Five impenetrable particles of unequal masses

Point particles of masses 1, 4, 6, 6 and 4 keep that order in a hard box of length 1. H = −Σ(1/mᵢ)∂ᵢ², and ψ vanishes at every contact, so this is a billiard in a 5-simplex. Bound its ground energy E, in units of π².

Bounds are rounded outwards (lower ones down, upper ones up). Percentages come from the printed bounds.

Equal masses m are free fermions with E = 55/m, and adding mass lowers E, so 55/6 ≤ E ≤ 55.

Let s₀, …, s₅ be the gaps. Their product φ is positive, and its local energy Hφ/φ, whose minimum is a lower bound (Barta), is 2/(s₀s₁) + 1/(2s₁s₂) + 1/(3s₂s₃) + 1/(3s₃s₄) + 1/(2s₄s₅). Apply AM–GM with the weights (8, 3, 3, 3, 5)/22. The resulting monomial is least at s = (8, 11, 6, 6, 8, 5)/44, so π²E ≥ 8×22³/(5⁵·6¹²·8²⁴·11¹¹·12³·18⁶·20⁵)^(1/22), or E ≥ 11.52.

Dropping the kinetic energy of every (k + 1)-th particle turns it into a wall that may stand anywhere. A block between walls costs e/length², and by Hölder the blocks together cost at least (Σ∛e)³. Unequal blocks are triangles and tetrahedra, certified by finite elements. Their e and all cube roots are rounded down.

k | frozen particles | blocks' masses and e | cost
1 | 1, 3, 5 | (4) 1/4; (6) 1/6 | (0.629 + 0.550)³ ≥ 1.638
1 | 2, 4 | (1) 1; (6) 1/6; (4) 1/4 | (1 + 0.550 + 0.629)³ ≥ 10.34
2 | 1, 4 | (4, 6) 1.031; (4) 1/4 | (1.010 + 0.629)³ ≥ 4.402
2 | 2, 5 | (1) 1; (6, 6) 5/6 | (1 + 0.941)³ ≥ 7.312
2 | 3 | (1, 4) 2.812; (6, 4) 1.031 | (1.411 + 1.010)³ ≥ 14.19
3 | 1, 5 | (4, 6, 6) 2.713 | (1.394)³ ≥ 2.708
3 | 2 | (1) 1; (6, 6, 4) 2.713 | (1 + 1.394)³ ≥ 13.72
3 | 3 | (1, 4) 2.812; (6, 4) 1.031 | (1.411 + 1.010)³ ≥ 14.19
3 | 4 | (1, 4, 6) 5.678; (4) 1/4 | (1.784 + 0.629)³ ≥ 14.04

Each particle moves in k of its k + 1 rows, so E ≥ 1.638 + 10.34 ≥ 11.97, E ≥ (4.402 + 7.312 + 14.19)/2 ≥ 12.95 and E ≥ (2.708 + 13.72 + 14.19 + 14.04)/3 ≥ 14.88. From above, try Πsᵃ, with a power a for each gap.

gap | adjacent Σ1/m | a | Σ(1/m)/(2a − 1) | mean s
s₀ | 1 | 7/4 | 2/5 | 4.5/22.5 = 0.200
s₁ | 1 + 1/4 = 5/4 | 7/4 | 1/2 | 4.5/22.5 = 0.200
s₂ | 1/4 + 1/6 = 5/12 | 5/4 | 5/18 | 3.5/22.5 = 0.156
s₃ | 1/6 + 1/6 = 1/3 | 5/4 | 2/9 | 3.5/22.5 = 0.156
s₄ | 1/6 + 1/4 = 5/12 | 5/4 | 5/18 | 3.5/22.5 = 0.156
s₅ | 1/4 | 1 | 1/4 | 3/22.5 = 0.133

With Σ(2a + 1) = 22.5 and the fourth column's sum, Dirichlet's integral gives π²E ≤ 21.5×20.5×(347/180)/4. A polynomial factor improves on it:

degree | terms | E ≤ | excess over 14.88 | time
0 | 1 | 21.53 | 45% | 5 ms
1 | 6 | 21.21 | 43% | 5 ms
2 | 21 | 19.27 | 30% | 6 ms
3 | 56 | 18.90 | 27% | 7 ms

So 14.88 ≤ E ≤ 18.90, where the lower bound is that of k = 3. The last trial state has the mean gaps (0.205, 0.219, 0.156, 0.143, 0.150, 0.127).